Ranking 4 shapes of H₇⁶⁺

Shape I: Sites 1–7 are fixed at (0,2,2), (1,1,1), (2,0,2), (2,2,0), (2,4,2), (3,3,1) and (4,2,2), in units of 0.7/√3.
Shape II: Sites 1–7 are fixed at (0,2,0), (1,1,1), (2,0,0), (2,2,2), (3,3,1), (4,4,2) and (5,5,1), in units of 0.7/√3.
Shape III: Sites 1–7 are fixed at (0,1,3), (1,0,2), (2,1,1), (2,3,3), (3,0,0), (3,2,2) and (4,3,1), in units of 0.7/√3.
Shape IV: Sites 1–7 are fixed at (0,0,1), (0,4,1), (1,1,2), (1,3,0), (2,2,1), (3,3,2) and (4,4,1), in units of 0.7/√3.
Each site holds a proton. An electron in ℝ³ has H = −½Δ − Σ Zᵢ/rᵢ in atomic units, Zᵢ being the 7 charges and rᵢ its distances to them. How do I, II, III and IV rank by the ground energy E, and by E + U with the nuclear repulsion U?

Bounds are rounded outwards (lower ones down, upper ones up). Differences and the percentage come from the printed bounds.

First, each one's point group, its repulsion, and the upper bound from an atomic orbital exp(−Zᵢrᵢ) on the best site:
I (C₂v): U = 6/0.7 + 9/√(3.92/3) + 4/√(5.39/3) + 2/√(7.84/3) is in [20.6661, 20.6662]. Site 2 feels the potential 3/0.7 + 1/1.14 + 2/1.34 ≈ 6.66, and gives E ≤ −4.92.
II (Cs): U = 6/0.7 + 6/√(3.92/3) + 2/√(5.39/3) + 2/√(9.31/3) + 2/√3.92 + 1/√(15.68/3) + 2/√(17.15/3) is in [18.7317, 18.7318]. Site 5 feels the potential 2/0.7 + 2/1.14 + 2/1.34 ≈ 6.10, and gives E ≤ −4.78.
III (C₁): U = 6/0.7 + 8/√(3.92/3) + 3/√(5.39/3) + 3/√(9.31/3) + 1/√3.92 is in [20.0161, 20.0162]. Site 3 feels the potential 3/0.7 + 3/1.14 ≈ 6.92, and gives E ≤ −5.04.
IV (Cs): U = 6/0.7 + 6/√(3.92/3) + 4/√(5.39/3) + 2/√(7.84/3) + 2/√(9.31/3) + 1/√(15.68/3) is in [19.6144, 19.6145]. Site 5 feels the potential 3/0.7 + 3/1.14 ≈ 6.92, and gives E ≤ −5.04.

By Lieb's monotonicity theorem, E can't fall if none of the 21 distances shrinks. No matching of equal nuclei does that for any two of I, II, III and IV.

Write E = −k²/2. Relative to −½Δ + k²/2, each k/rᵢ has the eigenvalue 1/n on the nth shell of Sturmians (hydrogen orbitals with exponent k) about its site. Raising these to 1/(N+1) past shell N can only strengthen the attraction, and dropping them only weaken it, so finite matrices enclose E (Birman–Schwinger). The table has these enclosures, and how many of the 6 pairs they order.
N | I | II | III | IV | by E | by E+U | time
2 | [−7.17, −5.42] | [−6.82, −4.67] | [−7.07, −5.16] | [−7.00, −5.06] | 0 | 0 | 50 ms
4 | [−6.918, −6.834] | [−6.31, −6.03] | [−6.76, −6.64] | [−6.67, −6.53] | 5 | 6 | 80 ms
6 | [−6.903, −6.882] | [−6.272, −6.224] | [−6.743, −6.719] | [−6.645, −6.620] | 6 | 6 | 0.4 s
8 | [−6.8989, −6.8899] | [−6.265, −6.249] | [−6.7385, −6.7286] | [−6.641, −6.630] | 6 | 6 | 1.9 s

With the best bounds above, the differences in E are III − I in [0.151, 0.171], IV − III in [0.087, 0.109] and II − IV in [0.365, 0.392]. So I < III < IV < II. The widest enclosure is 2.6% of the least difference between I and II, 0.6249. The single orbitals wrongly put III below I and IV below I. The differences in E + U are IV − II in [0.490, 0.518], III − IV in [0.293, 0.315] and I − III in [0.479, 0.499]. So II < IV < III < I.